Weighted clusters for the transverse-field Ising antiferromagnet on the J₁–J₂ simple cubic lattice, J = (1, 1), h = 3.5

Spins 1/2 with Pauli matrices X, Y, Z sit on the infinite J₁–J₂ simple cubic lattice. Its 3D cell has one site (A), and A(1,0,0) is A shifted by (1,0,0) cells. Each cell's nine bonds form two symmetry classes:
class 1, J₁ = 1: A–A(1,0,0), A–A(0,1,0), A–A(0,0,1) (first neighbours, making a connected net)
class 2, J₂ = 1: A–A(1,1,0), A–A(1,−1,0), A–A(1,0,1), A–A(1,0,−1), A–A(0,1,1), A–A(0,1,−1) (second neighbours, making separate nets)
H = Σ J ZᵢZⱼ − h Σ Xᵢ counts each bond once, with h = 3.5. Bound the ground-state energy per site, e.

Bounds are rounded outwards (lower ones down, upper ones up). Unless stated otherwise, gaps and percentages come from the printed numbers.

Let z₁, z₂ be the means of ⟨ZZ⟩ over each class and x that of ⟨X⟩ over the sites. Then e = 3z₁ + 6z₂ − 3.5 x. A site's X term anticommutes with its half of its bonds, of norm 9. Their squares add, so e ≥ −√(3.5² + 9²) ≥ −9.6567.

Any state bounds e from above. These repeat a unit along the given cell vectors, perhaps with commuting or disjoint gates on top, so that interval arithmetic can evaluate them on the infinite lattice.
optimized unit | repeated by | e ≤
two unentangled spins | (1,0,0) (0,1,1) (0,1,−1) | −4.0208
two spins with 18 commuting gates exp(−iθSᶻSᶻ), one a bond, in local axes | (1,0,0) (0,1,1) (0,1,−1) | −4.0661
one 16-site cluster | (2,−2,0) (1,1,2) (1,1,−2) | −4.0393
one 16-site cluster joined by four 4-site gates | (2,−2,0) (1,1,2) (1,1,−2) | −4.0480

For Anderson's cluster bound, spread one cell's total couplings, 3 for z₁, 6 for z₂ and −3.5 for x, over the matching terms in a cluster, to make an operator W. Averaged over its symmetry copies, ⟨W⟩ = e in the ground state, so e ≥ λ for its lowest eigenvalue λ. The weights can be tuned, and other terms added with weights that cancel over equivalent places, since neither changes that average. These are six of 50 clusters tried with tuned weights, each the best trade-off of bound and simplicity in its size range, except III, picked as a weaker contrast:
I, a tetrahedron with one of its 37 neighbours: A, A(1,0,0), A(0,−1,0), A(0,0,−1), A(1,−1,−1)
II, a tetrahedron with three of its 37 neighbours: A, A(1,0,0), A(0,−1,0), A(0,0,−1), A(1,−1,0), A(1,0,−1), A(0,−1,−1)
III, A with six of its 18 neighbours: A, A(1,0,0), A(−1,0,0), A(0,1,0), A(0,−1,0), A(0,0,1), A(0,0,−1)
IV, a triangle with six of its 32 neighbours: A, A(1,0,0), A(0,0,−1), A(0,1,0), A(0,−1,0), A(−1,0,0), A(0,0,1), A(1,1,−1), A(1,−1,−1)
V, a tetrahedron with seven of its 37 neighbours: A, A(1,0,0), A(0,−1,0), A(0,0,−1), A(1,−1,−1), A(1,−1,0), A(1,0,−1), A(0,−1,−1), A(−1,0,0), A(0,1,0), A(0,0,1)
VI, a class-2 bond with twelve of its 28 neighbours: A, A(1,1,0), A(1,0,0), A(0,1,0), A(−1,−1,0), A(2,2,0), A(0,0,1), A(0,0,−1), A(1,1,1), A(1,1,−1), A(1,0,1), A(1,0,−1), A(0,1,1), A(0,1,−1)

The table has certified lower bounds on e, with the number of free weights in brackets. The gap is from a row's best bound to the best trial state's energy, relative to that energy's magnitude, 4.0661.
cluster | sites | bonds by class | equal weights | tuned weights | added pair terms | added three-site terms | gap | seconds
I | 5 | 3+6 | −4.9548 | −4.7920 (3) | −4.5582 (5) | −4.5369 (10) | 12% | 0.1
II | 7 | 9+9 | −4.6895 | −4.5635 (5) | −4.5239 (11) | −4.5187 (50) | 11% | 0.6
III | 7 | 6+12 | −4.6283 | −4.6037 (1) | none free | none free | 13% | 0.6
IV | 9 | 6+18 | −4.6210 | −4.4493 (12) | −4.3557 (37) | −4.3175 (178) | 6.2% | 24
V | 11 | 15+21 | −4.4874 | −4.3925 (12) | −4.3146 (34) | −4.2980 (193)* | 5.7% | 46
VI | 14 | 20+24 | −4.6473 | −4.3483 (13) | −4.2575 (49) | not run | 4.7% | 60
A * marks a search that stopped early. On VI, tuned weights close 51% of the gap from −4.6473 and added pair terms 16%.

Number the sites of VI from 1 to 14. Each row's terms share its weight evenly.
for | terms | equal weight | mean in a ground state of that W | tuned weight
z₁ | 1–3, 1–4, 2–3, 2–4 | 0.6 | −0.632 | 1.32
z₁ | 1–7, 1–8, 2–9, 2–10 | 0.6 | 0.485 | 0.62
z₁ | 3–11, 3–12, 4–13, 4–14 | 0.6 | 0.476 | 0.62
z₁ | 7–11, 7–13, 8–12, 8–14, 9–11, 9–13, 10–12, 10–14 | 1.2 | −0.487 | 0.44
z₂ | 1–2 | 0.25 | 0.617 | 0.58
z₂ | 1–5, 2–6 | 0.5 | −0.599 | 0.06
z₂ | 1–11, 1–12, 1–13, 1–14, 2–11, 2–12, 2–13, 2–14 | 2 | −0.605 | 2.11
z₂ | 3–4 | 0.25 | 0.554 | 0.57
z₂ | 3–7, 3–8, 3–9, 3–10, 4–7, 4–8, 4–9, 4–10 | 2 | −0.571 | 2.1
z₂ | 7–9, 8–10 | 0.5 | 0.364 | 0.29
z₂ | 11–13, 12–14 | 0.5 | 0.400 | 0.29
x | 1, 2 | −0.5 | 0.471 | −1.31
x | 3, 4 | −0.5 | 0.557 | −1.27
x | 5, 6 | −0.5 | 0.782 | 0
x | 7, 8, 9, 10 | −1 | 0.698 | −0.47
x | 11, 12, 13, 14 | −1 | 0.680 | −0.45
Equal weights let z₂ be −0.605 on 1–11 but 0.617 on the equivalent 1–2. Tuning gives these two terms the weights 0.26 and 0.58, and both means become −0.188 in a mixture of the tuned W's lowest states. With these rounded weights, interval Cholesky factorization proves W ≥ −4.3487, so e ≥ −4.3487. The table's −4.3483 comes from a separate certificate, with the weights tuned to seven decimals.

That optimum still tells apart operators that the lattice makes equivalent. Added terms equalize the sets (a), (b) and (c) in turn, each the best of up to four tried, using ten of the 36 further free weights.
set | added terms | mean just before its turn | weight
(a) | Y₁Y₂ | 0.234 | 0.17
(a) | Y₂Y₆, Y₁Y₅ | 0.036 | −0.14
(a) | Y₁Y₁₁, Y₁Y₁₂, Y₁Y₁₃, Y₁Y₁₄, Y₂Y₁₁, Y₂Y₁₂, Y₂Y₁₃, Y₂Y₁₄ | 0.162 | −0.14
(a) | Y₃Y₄ | 0.238 | 0.56
(a) | Y₃Y₉, Y₃Y₁₀, Y₄Y₉, Y₄Y₁₀, Y₃Y₇, Y₄Y₇, Y₃Y₈, Y₄Y₈ | 0.165 | −0.6
(a) | Y₇Y₉, Y₈Y₁₀ | 0.222 | 0.08
(a) | Y₁₁Y₁₃, Y₁₂Y₁₄ | 0.237 | 0.07
(b) | Z₃Z₆, Z₄Z₆, Z₃Z₅, Z₄Z₅ | 0.036 | 0.3
(b) | Z₇Z₁₂, Z₇Z₁₄, Z₈Z₁₁, Z₈Z₁₃, Z₁₀Z₁₁, Z₉Z₁₂, Z₁₀Z₁₃, Z₉Z₁₄ | −0.146 | −0.3
(c) | Y₁Y₃, Y₁Y₄, Y₂Y₃, Y₂Y₄ | 0.121 | 0.45
(c) | Y₁Y₇, Y₂Y₉, Y₁Y₈, Y₂Y₁₀ | 0.073 | −0.34
(c) | Y₃Y₁₁, Y₄Y₁₃, Y₃Y₁₂, Y₄Y₁₄ | 0.088 | −0.15
(c) | Y₇Y₁₁, Y₇Y₁₃, Y₈Y₁₂, Y₈Y₁₄, Y₉Y₁₁, Y₁₀Y₁₂, Y₉Y₁₃, Y₁₀Y₁₄ | 0.107 | 0.04
The 16 earlier weights are now 2.39, 0.26, 0.12, 0.23, 0.72, 0.14, 1.43, 1.26, 1.93, 0.27, 0.25, −1.3, −1.74, −0.01, −0.24, −0.21. With this rounding, W ≥ −4.2742, so e ≥ −4.2742, a gain of 0.0745. With unrounded weights, the three steps bring 66%, 18% and 15% of the gain (99% in all, owing to rounding). The table's −4.2575 comes from a separate certificate, with all 49 free weights tuned to seven decimals.

The best lower bound is the table's entry for VI with added pair terms, whose certificate isn't printed. So −4.2575 ≤ e ≤ −4.0661, which is 0.0453 to 0.2367 below the unentangled state's −4.0208.
uncertified mean | optimum of cluster VI | best trial state | difference × coefficient in e
z₁ | −0.1452 | −0.2043 | −0.1773
z₂ | −0.1773 | −0.2054 | −0.1686
x | 0.7880 | 0.6345 | 0.5373
The last column adds up to 0.1914, which is cluster VI's gap.

Retuning cluster V, without added terms, at other values of h gives these bounds, beside its uncertified means:
h | e ≥ | z₁ | z₂ | x
0.5 | −3.0210 | −0.33 | −0.33 | 0.08
1.5 | −3.2015 | −0.30 | −0.31 | 0.29
2.5 | −3.6590 | −0.21 | −0.25 | 0.62
4.5 | −5.2431 | −0.10 | −0.16 | 0.88
5.5 | −6.1396 | −0.09 | −0.14 | 0.91
7.5 | −8.0033 | −0.07 | −0.11 | 0.95
Used as a trial state at another h, the original ground state has energy e + (−x)(h − 3.5), which can't be below that row's bound. Since e ≤ −4.0661, h = 7.5 gives x ≤ (−8.0033 + 4.0661)/(−4) ≤ 0.985 and h = 1.5 gives x ≥ (−3.2015 + 4.0661)/2 ≥ 0.432.